TM gap above band 1 of a square photonic crystal of round holes, with plane group p4mm

Light in the plane of an infinite crystal obeys −∇²E = (2πν)² εE, for the field perpendicular to the plane, where ν is 1 over the vacuum wavelength. The cell is spanned by perpendicular vectors of length 1. With centres in fractional coordinates, ε = 1 in a disc of radius 0.43 centred at (1/2, 1/2); and ε = 9 elsewhere. Bound max ν₁(k) and min ν₂(k) over the Brillouin zone.

Bounds, including that on |k|, are rounded outwards (lower ones down, upper ones up). So are the percentages that bound gap/midgap, which come from the printed bounds on ν.

Wave vectors are listed in the reciprocal basis, so exp(2πi G·r) is periodic for integers G = (h, j), and |G|² = h² + j². The discs fill f = π×0.43² ≈ 0.5809 of the cell. So ε has mean 4.353 and Fourier coefficients (−8) × f F S, where F = 2J₁(x)/x at x = 2π|G| × radius, and S is the mean of exp(−2πi G·r) over the centres. These are the first few, with each entry calculated from unrounded values:

G | G² | x | F | S | coefficient
(1, 0) | 1 | 2.70 | 0.326 | −1 | 1.517
(1, 1) | 2 | 3.82 | 0.002 | 1 | −0.011
(2, 0) | 4 | 5.40 | −0.128 | 1 | 0.594
(2, 1) | 5 | 6.04 | −0.089 | −1 | −0.413
(2, 2) | 8 | 7.64 | 0.044 | 1 | −0.205
(3, 0) | 9 | 8.11 | 0.061 | −1 | 0.285
(3, 1) | 10 | 8.54 | 0.064 | 1 | −0.297

Write [g] for a function's matrix in the kept plane waves. Ritz's method, with [ε], gives upper bounds. By Cauchy–Schwarz, multiplication by a positive g is at least the operator that is [1/g]⁻¹ on those waves and 0 on the rest. Apply that to g = c − ε, with a constant c > 9. The omitted waves then decouple and see ε = c. So replacing [ε] by c − [1/g]⁻¹ gives lower bounds, so long as each omitted wave has |k + G|² ≥ cν².

For example, at k = (1/2, 0) keep the two waves with |k + G|² = 0.25, the next having 1.25. The better standing wave puts 0.5809 − 0.1897 of its square in the discs, so its Ritz value is ν² ≈ 0.25/(0.3912×1 + 0.6088×9), and ν₁ ≤ 0.207. For ν = 0.197, c ≈ 32.21, and the replacement's larger eigenvalue is c − 1/(0.3912×0.032041 + 0.6088×0.043085) ≈ 6.413, at most |k|²/ν² ≈ 6.442. So ν₁ ≥ 0.197 there.

Symmetry and time reversal leave 1/8 of the zone, a triangle with corners Γ = (0, 0), X = (1/2, 0) and M = (1/2, 1/2). There |k| ≤ 0.708, so c = (least omitted |G| − 0.708)²/0.46², rounded down, serves up to ν = 0.46. Where a coarse search puts the edges:

waves | next G² | c | ν₁ at M | ν₂ at X | time
13 | 5 | 11 | [0.244, 0.259] | [0.241, 0.276] | 6 ms
45 | 16 | 51.2 | [0.25632, 0.25697] | [0.2718, 0.2740] | 11 ms
137 | 45 | 170 | [0.25682, 0.25693] | [0.27343, 0.27376] | 42 ms
349 | 113 | 465 | [0.256898, 0.256923] | [0.273663, 0.273735] | 0.3 s

With 349 waves, the symmetry points and corners have:

k | vacuum ν² | ν₁ | ν₂
Γ | 0, 1 (×4) | [0.000, 0.001] | [0.426, 0.427]
X | 1/4 (×2) | [0.201, 0.202] | [0.273, 0.274]
M | 1/2 (×4) | [0.256, 0.257] | [0.320, 0.321]

The quadratic form is convex in k. So on a triangle, the top Ritz value in the centre's lowest state is greatest at a corner, and bounds ν₁ from above. Five triangles give ν₁ ≤ 0.2661:

corners | its ν there
Γ, X, (1/4, 1/4) | 0.0285, 0.2312, 0.1646
(1/4, 1/4), X, (1/2, 1/4) | 0.1769, 0.2127, 0.2355
(1/4, 1/4), (1/2, 1/4), (3/8, 3/8) | 0.1719, 0.2378, 0.2297
(3/8, 3/8), (1/2, 1/4), (1/2, 3/8) | 0.2349, 0.2268, 0.2475
(3/8, 3/8), (1/2, 3/8), M | 0.2368, 0.2473, 0.2661

For ν₂, take the lower-bound form, replace it by its tangent in k at the centre, and add a large penalty, of rank one, on its own lowest state there. The least eigenvalue is then at most ν₂², and concave in k, so it's least at a corner. Five triangles give ν₂ ≥ 0.2491:

corners | its ν there
Γ, (1/4, 0), (1/4, 1/4) | 0.4192, 0.3426, 0.3447
(1/4, 0), (3/8, 1/8), (1/4, 1/4) | 0.3414, 0.3029, 0.3492
(1/4, 0), X, (3/8, 1/8) | 0.3396, 0.2527, 0.3036
(1/4, 1/4), X, (1/2, 1/4) | 0.3409, 0.2491, 0.2825
(1/4, 1/4), (1/2, 1/4), M | 0.3398, 0.2840, 0.2945

Now bisect the worst cell repeatedly, each half keeping its parent's bound if that is better.

triangles | max ν₁ ≤ | min ν₂ ≥ | gap/midgap ≥ | time
1 + 1 | 0.3119 | 0.2315 | not proved | 0.1 s
5 + 5 | 0.2661 | 0.2491 | not proved | 0.6 s
20 + 20 | 0.2570 | 0.2731 | 6.0% | 2.5 s
20 + 80 | 0.2570 | 0.2736 | 6.2% | 7.9 s

So 0.2570 < ν < 0.2736 has no TM mode. Conversely ν₁ ≥ 0.256898 at M and ν₂ ≤ 0.273735 at X, which encloses both edges and limits the ratio to 6.4%. Before rounding, the cutoff's uncertainty in those two levels makes up nearly all of the enclosures' combined width. Those two Ritz states hold 98% and 84% of their electric energy where ε = 9.

TE modes fill this gap: band 1 runs from 0 at Γ to above 0.324 at M.

With 145 waves and other sizes:

radius | max ν₁ | min ν₂
0.37 | [0.244, 0.245] | [0.234, 0.235]
0.41 | [0.251, 0.252] | [0.257, 0.259]
0.45 | [0.263, 0.264] | [0.292, 0.294]
0.49 | [0.281, 0.283] | [0.349, 0.351]